Casimir bounds for Fe₇Mo as a sulfide-bridged trigonal prism with both ends capped

Sites 1, 3, 4, 5 are Fe³⁺ (s = 5/2); sites 2, 6, 7 are Fe²⁺ (s = 2); site 8 is Mo³⁺ (s = 3/2). H = Σ J Sᵢ·Sⱼ over 15 bonds (model values, cm⁻¹):
J = 300 on 1–3, 1–4, 3–4, 5–8
J = 200 on 1–2, 2–3, 2–4, 5–6, 5–7, 6–8, 7–8
J = 100 on 2–5, 3–6, 4–7, 6–7
Bound E₀, the lowest of its 648,000 energies, by splitting H into solvable pieces.

Bounds are rounded outwards (lower ones down, upper ones up). Gaps, the slack and its shares come from the printed numbers.

If H is a sum of pieces, E₀ is at least the sum of their lowest eigenvalues. S(A) sums the spins on the sites A, so S(A)² = Σ s(s+1) + 2Σ Sᵢ·Sⱼ. Two such spins of sizes a and b, coupled to c (written a ⊗ b → c), have S(A)·S(B) = [c(c+1) − a(a+1) − b(b+1)]/2. Images are under (3 4)(6 7).

Minimizing each bond, E₀ ≥ −5×200×2×(5/2 + 1) − 3×300×(5/2)×(5/2 + 1) − 3×100×2×(5/2 + 1) − 300×(3/2)×(5/2 + 1) − 100×2×(2 + 1) − 2×200×(3/2)×(2 + 1) = −20950. That would need S₃·S(1,2,4,6) = −2×8.75 − 2×7 = −31.5, below its minimum −25.

A star is a site with some of its neighbours. A linear program shares the couplings among stars:
  100 S₃·S(1,2,4,6) ≥ −100×(5/2)×(9 + 1) = −2500; likewise S₄·S(1,2,3,7)
  100 S₅·S(2,6,7,8) ≥ −100×(5/2)×(15/2 + 1) = −2125
  150 S₁·S(2,3,4) ≥ −150×(5/2)×(7 + 1) = −3000
  50 S₂·S(1,3,4) ≥ −50×2×(15/2 + 1) = −850
  50 S₃·S(1,2,4) ≥ −50×(5/2)×(7 + 1) = −1000; likewise S₄·S(1,2,3)
  50 S₅·S(6,7,8) ≥ −50×(5/2)×(11/2 + 1) = −812.5
  50 S₆·S(5,7,8) ≥ −50×2×(6 + 1) = −700; likewise S₇·S(5,6,8)
  150 S₈·S(5,6,7) ≥ −150×(3/2)×(13/2 + 1) = −1687.5
Pairs in several pieces get their full J: 150 + 50 = 200 on 1–2, 6–8; 150 + 100 + 50 = 300 on 1–3, 5–8; 100 + 2×50 = 200 on 2–3, 5–6; 2×100 + 2×50 = 300 on 3–4; 2×50 = 100 on 6–7 (and pairs equivalent by symmetry). So E₀ ≥ −2×2500 − 2125 − 3000 − 850 − 2×1000 − 812.5 − 2×700 − 1687.5 = −16875. No weights do better: ⟨Sᵢ·Sⱼ⟩ = −7 on 1–2; −6.5 on 1–3, 1–4; −5 on 2–3, 2–4, 2–5, 3–6, 4–7; −8.5 on 3–4; −6.25 on 5–6, 5–7; −3.75 on 5–8, 6–8, 7–8; −4 on 6–7 obeys all such inequalities at this energy. But it makes S(1,2,3,4)² = 32.25 + 2×(−7 − 2×6.5 − 2×5 − 8.5) = −44.75, below its minimum 0.75.

Adding triangles and tetrahedra:
  100 S(1,2,3,4)² ≥ 100×(1/2)×(3/2) = 75
  50 S(5,6,7,8)² ≥ 0
  50 S(1,3,4)² ≥ 50×(1/2)×(3/2) = 37.5
  50 S(5,6,8)² ≥ 0; likewise S(5,7,8)²
  100 S₂·S₅ ≥ −100×2×(5/2 + 1) = −700
  100 S₃·S₆ ≥ −100×2×(5/2 + 1) = −700; likewise S₄·S₇
Pairs in several pieces get their full J: 200 + 100 = 300 on 1–3, 3–4; 2×100 = 200 on 5–6, 6–8; 3×100 = 300 on 5–8 (and pairs equivalent by symmetry). Subtract the squares' s(s+1) terms, 600×8.75 + 300×6 + 150×3.75 = 7612.5. So E₀ ≥ 75 + 37.5 − 700 − 2×700 − 7612.5 = −9600. Bicliques such as S(1,2)·S(3,4) gain nothing.

S(A)², S(B)² and S(A)·S(B) commute, so mixed pieces are solvable too, bonded or not:
  44 S₃·S(1,2,4,6) + 11 S(1,2,4,6)² is least at 5/2 ⊗ 5 → 5/2: 44×(−15) + 11×30 = −330 [2 images]
  100 S₅·S(2,6,7,8) + 19 S(2,6,7,8)² is least at 5/2 ⊗ 13/2 → 4: 100×(−18.75) + 19×48.75 = −948.75
  112 S₂·S(1,3,4) + 106 S(1,3,4)² is least at 2 ⊗ 3/2 → 1/2: 112×(−4.5) + 106×3.75 = −106.5
  −38 S₂·S(6,7,8) + 9 S(6,7,8)² is least at 2 ⊗ 7/2 → 11/2: −38×7 + 9×15.75 = −124.25
  −24 S(3,4)·S(5,8) + 31 S(5,8)² is least at 5 ⊗ 1 → 6: −24×5 + 31×2 = −58
  −22 S₆·S(1,2,4) + 11 S(1,2,4)² is least at 2 ⊗ 2 → 4: −22×4 + 11×6 = −22 [2 images]
  56 S₆·S(3,5,8) + 12 S(3,5,8)² is least at 2 ⊗ 9/2 → 5/2: 56×(−11) + 12×24.75 = −319 [2 images]
  88 S₈·S(5,6,7) + 22 S(5,6,7)² is least at 3/2 ⊗ 5/2 → 1: 88×(−5.25) + 22×8.75 = −269.5
  2 S₅·S₈ ≥ −2×(3/2)×(5/2 + 1) = −10.5
Pairs in several pieces get their full J: 112 + 4×22 = 200 on 1–2; 212 + 44 + 2×22 = 300 on 1–3; 22 − 22 = 0 on 1–6, 3–7; 112 + 44 + 2×22 = 200 on 2–3; 38 + 22 − 22 − 38 = 0 on 2–6; 38 − 38 = 0 on 2–8; 212 + 2×44 = 300 on 3–4; 24 − 24 = 0 on 3–5, 3–8; 56 + 44 = 100 on 3–6; 100 + 56 + 44 = 200 on 5–6; 100 + 88 + 62 + 2×24 + 2 = 300 on 5–8; 44 + 38 + 18 = 100 on 6–7; 88 + 56 + 38 + 18 = 200 on 6–8 (and pairs equivalent by symmetry). Subtract the squares' s(s+1) terms, 507×8.75 + 185×6 + 83×3.75 = 5857.5. So E₀ ≥ −2×330 − 948.75 − 106.5 − 124.25 − 58 − 2×22 − 2×319 − 269.5 − 10.5 − 5857.5 = −8717.

Any state's mean energy bounds E₀ from above. A collinear state with 3, 4, 5, 8 down frustrates 1–2, 3–4, 5–8, 6–7 and gives −2×1875 − 4×1000 − 2×600 − 3×500 + 400 + 1000 + 1125 + 1875 = −6050. In a coupled state Sᵢ acts as gᵢS(A) (projection theorem), with g = 1 at first. Joining A to B adds the energy K times the product S(A)·S(B), where K = Σ J gᵢgⱼ over the bonds between them:
  Align S(2,6,7) to 6: g = 1/3, inner bonds 100×4 = 400.
  Align S(3,4) to 5: g = 1/2, inner bonds 300×6.25 = 1875.
  S₅ with S₈, 5/2 ⊗ 3/2 → 3: product (12 − 8.75 − 3.75)/2 = −0.25, K = 300, energy −75; g scales by (8.75 − 0.25)/12 = 17/24 and 7/24.
  S₁ with S(3,4), 5/2 ⊗ 5 → 5/2: product (8.75 − 8.75 − 30)/2 = −15, K = 2×300×(1/2) = 300, energy −4500; g scales by (8.75 − 15)/8.75 = −5/7 and 12/7.
  S(1,3,4) with S(5,8), 5/2 ⊗ 3 → 11/2: product (35.75 − 8.75 − 12)/2 = 7.5, K = 0, energy 0; g scales by (8.75 + 7.5)/35.75 = 5/11 and 6/11.
  S(1,3,4,5,8) with S(2,6,7), 11/2 ⊗ 6 → 1/2: product (0.75 − 35.75 − 42)/2 = −38.5, K = 200×(−25/77)×(1/3) + 2×200×(1/3)×(30/77) + 2×100×(1/3)×(30/77) + 100×(1/3)×(17/44) + 2×200×(1/3)×(17/44) + 2×200×(7/44)×(1/3) = 10925/77, energy −5462.5.
So E₀ ≤ 400 + 1875 − 75 − 4500 − 5462.5 = −7762.5, with S = 1/2.

method | certified E₀ | relative gap to −8087.9
15 bonds | ≥ −20950.0 | 159%
+ 74 stars | ≥ −16875.0 | 109%
+ 10 triangles and tetrahedra | ≥ −9600.0 | 19%
+ 9 bicliques | ≥ −9600.0 | 19%
12 pieces as above | ≥ −8717.0 | 7.8%
best mixed pieces found (0.8 s) | ≥ −8473.3 | 4.8%
SDP, ⟨O†O⟩ ≥ 0 for O linear in the spins (18 moments, <0.1 s) | ≥ −9254.8 | 14%
SDP, O quadratic (244 moments, 0.3 s) | ≥ −8231.0 | 1.8%
collinear | ≤ −6050.0 | 25%
coupled | ≤ −7762.5 | 4.0%
matrix-product state (80 multiplets kept, S = 3/2, 3 s) | ≤ −8087.9 | 0

Uncertified ⟨Sᵢ·Sⱼ⟩, averaged over images, in the matrix-product state (coupled state in brackets): 3.15 (4.17) on 1–2, −5.48 (−7.50) on 1–3, −3.45 (−5.00) on 2–3, −5.46 (−4.96) on 2–5, −0.12 (6.25) on 3–4, −4.88 (−5.00) on 3–6, −4.33 (−4.96) on 5–6, −1.33 (−0.25) on 5–8, 2.63 (4.00) on 6–7, −1.58 (−2.04) on 6–8. The last split's slack, −8087.9 + 8717 = 629.1, divides among its pieces by how far their means in that state (from unrounded correlations) exceed their minima:
piece | mean | minimum | share with images
−24 S(3,4)·S(5,8) + 31 S(5,8)² | 105 | −58 | 26%
112 S₂·S(1,3,4) + 106 S(1,3,4)² | 17 | −106.5 | 20%
−22 S₆·S(1,2,4) + 11 S(1,2,4)² | 18 | −22 | 13%
56 S₆·S(3,5,8) + 12 S(3,5,8)² | −281 | −319 | 12%
88 S₈·S(5,6,7) + 22 S(5,6,7)² | −203 | −269.5 | 11%
44 S₃·S(1,2,4,6) + 11 S(1,2,4,6)² | −301 | −330 | 9%
100 S₅·S(2,6,7,8) + 19 S(2,6,7,8)² | −908 | −948.75 | 6%
−38 S₂·S(6,7,8) + 9 S(6,7,8)² | −111 | −124.25 | 2%
2 S₅·S₈ | −2.7 | −10.5 | 1%